⁹⁵Rh in the f5/2–p3/2–p1/2–g9/2 shell model with a Gaussian force, spin 5/2

⁹⁵Rh is modelled as 17 protons outside an inert ⁷⁸Ni core, in the finite basis of the orbits 0f5/2, 1p3/2, 1p1/2 and 0g9/2 at ε = 0, 1.1, 2.5 and 4 MeV. They interact only through the force v exp(−r₁₂²/(0.8 b)²), for oscillator orbitals of length b, with v = −32 MeV in spin singlets and −8 MeV in triplets. Bound E, the lowest of the 260 levels with spin I = 5/2 and either parity.

After allowing for any numerical error, bounds are rounded outwards (lower ones down, upper ones up). Gaps come from the printed numbers, and each set of other percentages is rounded to sum to 100%, counting any unlisted rest.

Some diagonal elements of the interaction V, in MeV:
p3/2–p3/2, J = 0, 2: −1.30, −0.47
p3/2–p1/2, J = 1, 2: −0.15, −0.79
p3/2–g9/2, J = 3…6: −0.69, −0.12, −0.27, −0.10
p1/2–p1/2, J = 0: −0.73
p1/2–g9/2, J = 4, 5: −0.12, −0.40
g9/2–g9/2, J = 0, 2, 4, 6, 8: −1.45, −0.63, −0.33, −0.23, −0.19
Between J = 0 pairs in f5/2, p3/2, p1/2, g9/2, V ≈ [−1.33, −0.46, −0.36, −0.96; −0.46, −1.30, −0.82, −0.61; −0.36, −0.82, −0.73, −0.40; −0.96, −0.61, −0.40, −1.45].

Average over all determinants of (f5/2)⁶ (p3/2)⁴ (p1/2)² (g9/2)⁵. Pair counts times means of the unrounded V are 15·(−0.389246) for f5/2–f5/2, 24·(−0.328318) for f5/2–p3/2, 12·(−0.303974) for f5/2–p1/2, 30·(−0.387203) for f5/2–g9/2, 6·(−0.606240) for p3/2–p3/2, 8·(−0.546760) for p3/2–p1/2, 20·(−0.256422) for p3/2–g9/2, 1·(−0.725199) for p1/2–p1/2, 10·(−0.276922) for p1/2–g9/2 and 10·(−0.306863) for g9/2–g9/2. With Σε = 29.4, this centroid, taken without regard to spin, is −19.29.

H is the sum over 136 pairs of V + (ε₁ + ε₂)/16, whose lowest eigenvalues are at least −2.843 (J = 0⁺), −1.343 (J = 2⁺), −1.001 (J = 0⁺) and −0.691 (J = 7⁻). So E ≥ 136·(−2.843) ≥ −386.65. By Sasaki's bound one pair state holds at most (17 − 1)/2 = 8 pairs, so filling the multiplets gives E ≥ 8·(−2.843) + 40·(−1.343) + 8·(−1.001) + 80·(−0.691) ≥ −139.76.

Minimizing ⟨H⟩ over two-body density matrices that obey necessary conditions gives a lower bound. Coupled to good angular momentum, the matrix has 65 entries, with ⟨I²⟩ = 35/4 (which fixes the spin only on average). D, Q and G require ⟨O†O⟩ ≥ 0 for O = aa, a†a† and a†a, and T1 and T2 require ⟨O†O + OO†⟩ ≥ 0 for a†a†a† and a†a†a, in blocks labelled by the rank and parity of O. Where a row's optimum clearly violates a block not yet imposed, one is named.
conditions | blocks, largest size | E ≥ | gap | violated eigenvalue | time
D | 13, 6 | −273.58 | 8264% | G(1⁺): −21 | 20 ms
DQ | 26, 6 | −29.29 | 307% | G(1⁺): −0.82 | 50 ms
DG | 29, 9 | −21.74 | 61% | Q(0⁺): −0.10 | 90 ms
DQG | 42, 9 | −21.43 | 50% | T2(3/2⁺): −0.096 | 0.1 s
+T1 | 63, 16 | −21.43 | 50% | T2(3/2⁺): −0.035 | 0.1 s
+T2 | 88, 50 | −21.35 | 48% | – | 1 s
From above, diagonalization in the better parity sector (1,003 states, 0.2 s) gives −19.88. So −21.35 ≤ E ≤ −19.88 MeV, with the lower bound from the +T2 row, whose own certificate isn't printed. Gaps to that upper bound are shares of 3.07 MeV, the depth of V's lowest eigenvalue.

In the trial state, the DQG certificate's squares make up its gap of 1.55 MeV (G 99%, Q 1%). Of its 16 G blocks, these matter most. Listed, from unrounded values, are the lowest eigenvalue at the DQ optimum, the MeV lost if the block is dropped, its squares' value in the trial state, and the main transitions in its leading square.
block | eigenvalue | loss | value | transitions
(1⁺) | −0.82 | 0.14 | 0.01 | 41% f5/2→f5/2, 25% p3/2→f5/2, 17% f5/2→p3/2
(3⁺) | −0.64 | 0.10 | 0.65 | 44% f5/2→f5/2, 32% p1/2→f5/2, 12% f5/2→p1/2
(2⁻) | −0.20 | 0.065 | 0.03 | 98% g9/2→f5/2
(4⁻) | −0.50 | 0.034 | 0.04 | 43% g9/2→p1/2, 30% g9/2→p3/2, 25% g9/2→f5/2
(3⁻) | −0.37 | 0.025 | 0.04 | 55% g9/2→p3/2, 43% g9/2→f5/2
(5⁻) | −0.50 | 0.0081 | 0.02 | 82% g9/2→f5/2, 8% g9/2→p1/2, 8% g9/2→p3/2
(5⁺) | −0.44 | 0.0072 | 0.71 | 98% g9/2→g9/2

The orbits' occupations (uncertified), and the number of pairs in the fullest J = 0 state:
optimum | f5/2 | p3/2 | p1/2 | g9/2 | pairs
DQ | 5.64 | 3.38 | 1.45 | 6.54 | 6.55
DQG | 5.95 | 3.96 | 1.96 | 5.13 | 1.81
+T1 | 5.95 | 3.96 | 1.96 | 5.13 | 1.81
+T2 | 5.95 | 3.96 | 1.96 | 5.12 | 1.78
diagonalization | 5.98 | 3.99 | 1.99 | 5.04 | 1.01

With ⟨H⟩ ≤ −19.88 added, the last rung proves that the lowest state has, on average, 5.41 to 6.00 nucleons in f5/2, 3.32 to 4.00 in p3/2, 1.12 to 2.00 in p1/2 and 4.99 to 6.12 in g9/2.